Ground-state bootstrap of an anharmonic well in a magnetic field

A spinless particle of unit mass and charge moves in ℝ², with ħ = 1, in a uniform field B = 0.5 across the plane. H = ½(p − A)² + V, with A = ½B(−y, x) and
  V = −2(x² + y²) + 0.5(x² + y²)² − 0.5x²y² + x².
Bound the ground energy E₀ on both sides.

Bounds, including those on V and trial energies, are rounded outwards (lower ones down, upper ones up). Widths, growth factors and percentages come from the printed numbers, and keep two significant digits.

Expanded,
  H = 0.5p_x² + 0.5p_y² − 0.25xp_y + 0.25yp_x + 0.5x⁴ + 0.5x²y² + 0.5y⁴ − 0.96875x² − 1.96875y².
Means are averaged over the symmetries (x, y) → (−x, −y); y → −y with complex conjugation. The equations of motion are
  i[H, x] = p_x + 0.25y
  i[H, y] = p_y − 0.25x
  i[H, p_x] = 0.25p_y − 2x³ − xy² + 1.9375x
  i[H, p_y] = −0.25p_x − x²y − 2y³ + 3.9375y
and stationarity gives
  O = xy: ⟨xp_y⟩ + ⟨yp_x⟩ − 0.25⟨x²⟩ + 0.25⟨y²⟩ = 0
  O = xp_x: (16⟨p_x²⟩ + 4⟨xp_y⟩ + 4⟨yp_x⟩ − 32⟨x⁴⟩ − 16⟨x²y²⟩ + 31⟨x²⟩)/16 = 0
  O = yp_y: (16⟨p_y²⟩ − 4⟨xp_y⟩ − 4⟨yp_x⟩ − 16⟨x²y²⟩ − 32⟨y⁴⟩ + 63⟨y²⟩)/16 = 0
No operator lowers the ground energy, so ⟨O†[H, O]⟩ ≥ 0:
  O = x − iy: −⟨xp_y⟩ + ⟨yp_x⟩ + 0.25⟨x²⟩ + 0.25⟨y²⟩ + 1 ≥ 0
  O = p_x + ip_y: (−4⟨p_x²⟩ − 4⟨p_y²⟩ + 32⟨x³p_y⟩ − 16⟨x²yp_x⟩ + 16⟨xy²p_y⟩ − 32⟨y³p_x⟩ − 31⟨xp_y⟩ + 63⟨yp_x⟩ + 56⟨x²⟩ + 56⟨y²⟩ − 47)/16 ≥ 0
  O = p_x − ip_y: (4⟨p_x²⟩ + 4⟨p_y²⟩ − 32⟨x³p_y⟩ + 16⟨x²yp_x⟩ − 16⟨xy²p_y⟩ + 32⟨y³p_x⟩ + 31⟨xp_y⟩ − 63⟨yp_x⟩ + 56⟨x²⟩ + 56⟨y²⟩ − 47)/16 ≥ 0
  O = p_x − ix: (−32⟨p_x²⟩ + 8⟨xp_y⟩ − 8⟨yp_x⟩ − 64⟨x⁴⟩ − 32⟨x²y²⟩ + 158⟨x²⟩ + 16⟨y²⟩ − 15)/32 ≥ 0
  O = p_y − iy: (−32⟨p_y²⟩ + 8⟨xp_y⟩ − 8⟨yp_x⟩ − 32⟨x²y²⟩ − 64⟨y⁴⟩ + 16⟨x²⟩ + 222⟨y²⟩ − 47)/32 ≥ 0
Products of x and p are Weyl-ordered.

The lowest Landau level and V ≥ −2.001, which a sum of squares proves, give E₀ ≥ −1.751. With mixed moments, H equals −1.6 + Σ v†Gv, where the positive pivots of G's Gaussian elimination show that it is a sum of squares:
  v = (y², x², 1), G = [0.5, 0.25, −1.019375; 0.25, 0.5, −0.704375; −1.019375, −0.704375, 2.23], pivots ≈ 0.50, 0.38, 0.051
    v†Gv = 0.5x⁴ + 0.5x²y² + 0.5y⁴ − 1.40875x² − 2.03875y² + 2.23
  v = (p_y, ip_x, iy, x), G = [0.5, −0.2, −0.17, −0.125; −0.2, 0.5, 0.125, 0.46; −0.17, 0.125, 0.07, 0.099; −0.125, 0.46, 0.099, 0.44], pivots ≈ 0.50, 0.42, 0.0045, 0.0083
    v†Gv = 0.5p_x² + 0.5p_y² − 0.25xp_y + 0.25yp_x + 0.44x² + 0.07y² − 0.63
So E₀ ≥ −1.6.

By themselves, squares O†O with O above weight 2 add nothing, since their leading terms can't cancel. They count in the rows that impose both ⟨O†O⟩ ≥ 0 and ⟨O†[H, O]⟩ ≥ 0. The weights are 1 for x and y and 2 for each momentum. The table has the least and greatest ⟨H⟩ that the constraints allow, for all O up to a weight, from exactly checked semidefinite duals. The width between them is relative to E₀ − min V ≈ 1.55.

constraints | free moments | lower | upper | width | seconds
squares only | 9 | −1.54 | none | — | 0.02
both, weight 2 | 7 | −1.54 | 0.08 | 1.0 | 0.05
both, weight 3 | 15 | −0.541 | −0.07 | 0.30 | 0.08
both, weight 4 | 24 | −0.4502 | −0.32 | 0.084 | 0.2
both, weight 5 | 39 | −0.447708 | −0.4425 | 0.0034 | 0.8
both, weight 6 | 55 | −0.4476428 | −0.447618 | 1.6×10⁻⁵ | 3
both, weight 7 | 79 | −0.44764110 | −0.44764090 | 1.3×10⁻⁷ | 10

A trial state with 46 oscillator states a mode gives E₀ ≤ −0.44764105. With constraints left out at weight 5, each bound's distance from the opposite end of the best interval, [−0.44764110, −0.44764105], grows by the factor in brackets:

restriction | lower | upper
momenta appear in no product | −0.62 (×2600) | 0.01 (×89)
no product of two momenta | −0.4512 (×53) | −0.353 (×18)
no O above weight 2 mixes variables | −0.477 (×440) | −0.31 (×27)
⟨O†[H, O]⟩ ≥ 0 only to weight 4, stationarity kept | −0.4502 (×38) | −0.32 (×25)
⟨O†O⟩ only to weight 4 | −0.44811 (×7.0) | −0.387 (×12)

With ⟨H⟩ at most the trial state's energy, the constraints bound other means, beside uncertified values.

mean of | certified at weight 5 | an optimum with squares only
L = xp_y − yp_x | [0.10659, 0.10696] | 0.17
x² + y² | [1.58688, 1.58738] | 2.29
x² − y² | [−0.71986, −0.71920] | −1.26
(x² + y²)² | [3.7541, 3.7559] | 5.24

The trial states (x + iy)ᵐ exp(−(x² + y²)/4v) have energies
  m = 0: 0.25/v − 2.9375v + 3.5v² ≤ −0.102 at v = 0.54
  m = 1: 0.5/v − 0.25 − 5.875v + 10.5v² ≤ 0.326 at v = 0.42
At B = 0, weight 5 and a trial state put the ground energy in [−0.484539, −0.484480], so the diamagnetic shift is in [0.0368389, 0.0368980]. Keeping the zero-field state adds B²⟨x² + y²⟩/8 ≈ 0.0499, which is 35% above the shift's upper bound. In other fields, at weight 5:

B | E₀ | ⟨xp_y − yp_x⟩
0.25 | [−0.4753, −0.4666] | [0.0504, 0.0565]
0.75 | [−0.4034, −0.3987] | [0.174, 0.187]
1 | [−0.3443, −0.3379] | [0.263, 0.291]